Gap of a frustration-free condensate with 3 modes

N bosons with annihilators a, b, c have the Hamiltonian H/N, where H = B₁†B₁ + B₂†B₂ and
B₁ = ab − 2b²
B₂ = ac − 2bc
Bound the least nonzero level Δ as N → ∞.

All bounds are rounded outwards (lower ones down, upper ones up). The percentage width comes from the printed bounds.

H is a sum of positive terms hᵢⱼ, one for each pair of particles. On monomials in the creation operators it acts by differentiation, and is an integer matrix. It conserves n(c). Two particles: H = [[1,−4], [−2,8]] on ab,b²; H = [[1,−2], [−2,4]] on ac,bc; and H = 0 on any other pair. So a pair term has norm 9.

Upper bounds. A condensate φ on which every B vanishes has zero energy. Move one boson to an eigenvector of the weighted sum of ∇B∇Bᵀ/|φ|². That state is an eigenstate of H/N up to an error of order 1/√N, so each nonzero eigenvalue x is at least Δ. A search for condensates with low x gave these examples. By amplitudes a:b:c,
1:0:0 has [[0,0,0], [0,1,0], [0,0,1]], x(x − 1)² = 0, so Δ ≤ 1.
0:0:1 has [[1,−2,0], [−2,4,0], [0,0,0]], x²(x − 5) = 0, so Δ ≤ 5.
2:1:0 has [[1,−2,0], [−2,4,0], [0,0,0]]/5, x²(x − 1) = 0, so Δ ≤ 1.
12:6:1 has [[37,−74,0], [−74,148,0], [0,0,0]]/181, x²(181x − 185) = 0, so Δ ≤ 185/181.
2:1:1 has [[1,−2,0], [−2,4,0], [0,0,0]]/3, x²(3x − 5) = 0, so Δ ≤ 5/3.
2:1:2 has [[5,−10,0], [−10,20,0], [0,0,0]]/9, x²(9x − 25) = 0, so Δ ≤ 25/9.

Lower bounds. H² sums products of pair terms that coincide (≥ 0), share one particle (T) or are disjoint (R ≥ 0). If T + tR ≥ κH for n particles and some fixed t, averaging over the n-subsets of N particles gives T + tR(n − 3)/(N − 3) ≥ κH(N − 2)/(n − 2). For large N the left side is at most H², so Δ ≥ κ/(n − 2). For n = 3, κ is the least generalized eigenvalue away from the zero mode. On the classes of connected states on which H acts:
a²b,ab²,b³: H = [[2,−4,0], [−4,10,−12], [0,−4,24]], T = [[2,−12,48], [−12,74,−300], [16,−100,408]], κ² − 18κ + 1 = 0, κ = 9 − 4√5
a²c,abc,b²c: H = [[2,−2,0], [−4,6,−8], [0,−4,16]], T = [[2,−6,16], [−12,42,−120], [16,−60,176]], κ² − 12κ + 3 = 0, κ = 6 − √33
ac²,bc²: H = [[2,−4], [−4,8]], T = [[10,−20], [−20,40]], κ = 5
So Δ ≥ 0.0557.
For n = 4, t = 1, κ is the least generalized eigenvalue away from the zero mode. On the classes of connected states on which H acts:
a³b,a²b²,ab³,b⁴: H = [[3,−4,0,0], [−6,12,−12,0], [0,−8,27,−24], [0,0,−6,48]], T + R = [[6,−24,48,0], [−36,156,−360,288], [48,−240,726,−1584], [0,48,−396,2016]], (κ − 18)(κ² − 45κ + 6) = 0, κ = (45 − √2001)/2
a³c,a²bc,ab²c,b³c: H = [[3,−2,0,0], [−6,8,−8,0], [0,−8,19,−18], [0,0,−6,36]], T + R = [[6,−12,16,0], [−36,92,−160,144], [48,−160,398,−852], [0,48,−284,1128]], 3κ³ − 139κ² + 1296κ − 652 = 0, κ = 0.5332
a²c²,abc²,b²c²: H = [[4,−4,0], [−8,11,−12], [0,−6,24]], T + R = [[28,−40,48], [−80,166,−344], [48,−172,496]], 3κ² − 83κ + 362 = 0, κ = (83 − √2545)/6
ac³,bc³: H = [[3,−6], [−6,12]], T + R = [[30,−60], [−60,120]], κ = 10
So Δ ≥ 0.0668.

Lower bounds on Δ as n grows. Knabe's version uses only the n-particle gap ε and the pair term's norm, and the other columns are κ/(n − 2):
n | largest matrix | gap ε of H ≥ | Knabe (ε − 9)/(n − 2) | t = 0 | t = 1 | t = 100 | seconds
3 | 3 | 5.366 | none | 0.0557 | 0.0557 | 0.0557 | 0.02
4 | 4 | 5.75 | none | 0.0557 | 0.0668 | 0.108 | 0.03
5 | 5 | 6.151 | none | 0.0557 | 0.0779 | 0.161 | 0.04
7 | 7 | 7.006 | none | 0.0557 | 0.100 | 0.264 | 0.05
10 | 10 | 8.42 | none | 0.0557 | 0.133 | 0.406 | 0.07
15 | 15 | 11.13 | 0.163 | 0.0557 | 0.188 | 0.604 | 0.1
25 | 25 | 15.84 | 0.297 | 0.0557 | 0.297 | 0.844 | 0.2

So 0.844 ≤ Δ ≤ 1, a width of 16% of the upper bound. A worst state (uncertified) at n = 25, t = 100 has mean composition 88:12:≈0%, against 80:20:0% for the nearest tied best condensate above.